Bounds on two electrons on six charges 5/4 (triangle with its midpoints, R = 1.5 bohr) carried over from other molecules

Two electrons move in the continuum around fixed point charges: X(1), X(2) and X(3) form an equilateral triangle of side 2R, and X(4), X(5) and X(6) are the midpoints of the sides opposite them, in that order, where R = 1.5. In atomic units Ĥ = h₁ + h₂ + 1/r₁₂, with h = −∇²/2 − (5/4)/r_X(1) − (5/4)/r_X(2) − (5/4)/r_X(3) − (5/4)/r_X(4) − (5/4)/r_X(5) − (5/4)/r_X(6). Energies omit the Coulomb energy among the centres, 9·(25/16)/1.5 + 3·(25/16)/2.598 + 3·(25/16)/3 ≈ 12.742. The point group is D3h, with X(1) at (1.73, 0, 0) and X(4) at (−0.87, 0, 0) and the others placed by symmetry. How well do certified results for other charges and sizes bound the energy E of its lowest singlet and triplet, with no new integral?

Bounds are rounded outwards (lower ones down, upper ones up), with L/κ and its weighted sum rounded down and the cost of missing charge up. Percentages come from the printed numbers.

Let another molecule have the certified lower bound L, and fit on some of these centres when enlarged κ times. Scaling gives κT − ΣZ/r + 1/r₁₂ ≥ L/κ with its charges Z, where T is the kinetic energy. Averaging over equivalent placings shares those charges out. From a library of solved molecules of comparable charge and size, a linear program picks some, with weights w that use no more repulsion than Ĥ has (Σw ≤ 1), and leave a share t = 1 − Σwκ ≥ 0 of T. If charges totalling z are missing once w is rounded down, they and tT are bounded like a hydrogenic atom, which costs z²/t for singlets and 5z²/(8t) for triplets. Then E is at least Σ wL/κ less that cost. Each row names a molecule, its charges and the centres that it is put on, and κ is the first two centres' distance here over that in the molecule (rounded up if irrational).

singlets of diatomics | L | κ | Z at X(1) | Z at X(4) | L/κ | w
Li₂⁴⁺ (3, 3) on X(1), X(4) | −10.670 | 2.598076/3 ≈ 0.86603 | 1 | 1 | −12.321 | 0.296
B₂⁸⁺ (5, 5) on X(1), X(4) | −29.508 | 2.598076/2 ≈ 1.29904 | 5/3 | 5/3 | −22.716 | 0.571
weighted sum |  | 0.99809672 | 3743/3000 | 3743/3000 | −16.6179 | 0.867

With z = 3·7/3000 + 3·7/3000 and t = 0.00190328, E ≥ −16.6179 − 0.1030 = −16.7209.

singlets of up to five centres | L | κ | Z at X(1) | Z at X(4) | L/κ | w
He₄⁶⁺ (2, 2, 2, 2) on X(1), X(5), X(4), X(2) | −12.237 | 1.5/1.25 = 1.2 | 4/3 | 4/3 | −10.198 | 0.328
H₅³⁺ (1, 1, 1, 1, 1) on X(4), X(2), X(6), X(5), X(3) | −3.442 | 1.5/3 = 0.5 | 2/3 | 1 | −6.884 | 0.312
He₄⁶⁺ (2, 2, 2, 2) on X(1), X(5), X(4), X(6) | −10.002 | 1.5/2 = 0.75 | 2/3 | 2 | −13.336 | 0.25
Be₃¹⁰⁺ (4, 4, 4) on X(1), X(2), X(3) | −29.317 | 3/1.25 = 2.4 | 4 | 0 | −12.216 | 0.109
weighted sum |  | 0.9987 | 1.248 | 937/750 | −10.1583 | 0.999

With z = 3·0.002 + 3·1/1500 and t = 0.0013, E ≥ −10.1583 − 0.0493 = −10.2076.

singlets of up to six centres | L | κ | Z at X(1) | Z at X(4) | L/κ | w
H₆⁴⁺ (1, 1, 1, 1, 1, 1) on X(1), X(2), X(3), X(4), X(5), X(6) | −7.819 | 3/2.5 = 1.2 | 1 | 1 | −6.516 | 11/36
H₆⁴⁺ (1, 1, 1, 1, 1, 1) on X(1), X(2), X(3), X(4), X(5), X(6) | −5.476 | 3/4 = 0.75 | 1 | 1 | −7.302 | 4/9
He₆¹⁰⁺ (2, 2, 2, 2, 2, 2) on X(1), X(2), X(3), X(4), X(5), X(6) | −19.326 | 3/2.5 = 1.2 | 2 | 2 | −16.105 | 0.25
weighted sum |  | 1 | 1.25 | 1.25 | −9.2626 | 1

No charge is missing, so E ≥ −9.2626. From above, the library's best singlet trial function for this shape, that of H₆⁴⁺ (1, 1, 1, 1, 1, 1) on X(1), X(2), X(3), X(4), X(5), X(6), with κ = 0.75, has T ≤ 1.218, 1/r₁₂ ≤ 0.539 and Σ1/r ≥ 0.919 at X(1)/X(2)/X(3) and 1.490 at X(4)/X(5)/X(6), so E ≤ 1.218/0.75² + (0.539 − 3.75·0.919 − 3.75·1.490)/0.75 ≤ −9.161.

triplets of diatomics | L | κ | Z at X(1) | Z at X(4) | L/κ | w
Li₂⁴⁺ (3, 3) on X(1), X(4) | −10.670 | 2.598076/3 ≈ 0.86603 | 1 | 1 | −12.321 | 0.296
B₂⁸⁺ (5, 5) on X(1), X(4) | −29.508 | 2.598076/2 ≈ 1.29904 | 5/3 | 5/3 | −22.716 | 0.571
weighted sum |  | 0.99809672 | 3743/3000 | 3743/3000 | −16.6179 | 0.867

With z = 3·7/3000 + 3·7/3000 and t = 0.00190328, E ≥ −16.6179 − 0.0644 = −16.6823.

triplets of up to five centres | L | κ | Z at X(1) | Z at X(4) | L/κ | w
He₄⁶⁺ (2, 2, 2, 2) on X(1), X(5), X(4), X(2) | −11.723 | 1.5/1.25 = 1.2 | 4/3 | 4/3 | −9.770 | 0.328
H₅³⁺ (1, 1, 1, 1, 1) on X(4), X(2), X(6), X(5), X(3) | −3.305 | 1.5/3 = 0.5 | 2/3 | 1 | −6.610 | 0.312
He₄⁶⁺ (2, 2, 2, 2) on X(1), X(5), X(4), X(6) | −9.590 | 1.5/2 = 0.75 | 2/3 | 2 | −12.787 | 0.25
Be₃¹⁰⁺ (4, 4, 4) on X(1), X(2), X(3) | −28.469 | 3/1.25 = 2.4 | 4 | 0 | −11.863 | 0.109
weighted sum |  | 0.9987 | 1.248 | 937/750 | −9.7567 | 0.999

With z = 3·0.002 + 3·1/1500 and t = 0.0013, E ≥ −9.7567 − 0.0308 = −9.7875.

triplets of up to six centres | L | κ | Z at X(1) | Z at X(4) | L/κ | w
H₆⁴⁺ (1, 1, 1, 1, 1, 1) on X(1), X(2), X(3), X(4), X(5), X(6) | −6.962 | 3/2.5 = 1.2 | 1 | 1 | −5.802 | 11/36
H₆⁴⁺ (1, 1, 1, 1, 1, 1) on X(1), X(2), X(3), X(4), X(5), X(6) | −5.094 | 3/4 = 0.75 | 1 | 1 | −6.792 | 4/9
He₆¹⁰⁺ (2, 2, 2, 2, 2, 2) on X(1), X(2), X(3), X(4), X(5), X(6) | −18.088 | 3/2.5 = 1.2 | 2 | 2 | −15.074 | 0.25
weighted sum |  | 1 | 1.25 | 1.25 | −8.5600 | 1

No charge is missing, so E ≥ −8.5600. From above, the library's best triplet trial function for this shape, that of H₆⁴⁺ (1, 1, 1, 1, 1, 1) on X(1), X(2), X(3), X(4), X(5), X(6), with κ = 0.75, has T ≤ 1.544, 1/r₁₂ ≤ 0.398 and Σ1/r ≥ 0.963 at X(1)/X(2)/X(3) and 1.381 at X(4)/X(5)/X(6), so E ≤ 1.544/0.75² + (0.398 − 3.75·0.963 − 3.75·1.381)/0.75 ≤ −8.444.

Solving this system directly shows the losses. In brackets is each bound's distance from the direct upper bound, relative to the ionization energy (the ion's ground energy, from a separate trial function, less this level's upper bound: −4.994 + 9.175 = 4.181 for ¹A₁′, −4.994 + 8.453 = 3.459 for ³E′):

spin | direct enclosure | direct, without electron repulsion | carried lower bounds | carried upper bound
singlet | [−9.1757731, −9.1757328] | −9.992 (20%) | −16.7209 (180%), −10.2076 (25%), −9.2626 (2.1%) | −9.161 (0.35%)
triplet | [−8.453705, −8.453338] | −9.005 (16%) | −16.6823 (238%), −9.7875 (39%), −8.5600 (3.1%) | −8.444 (0.27%)

The carried bounds alone put the triplet at least 0.6010 above the singlet.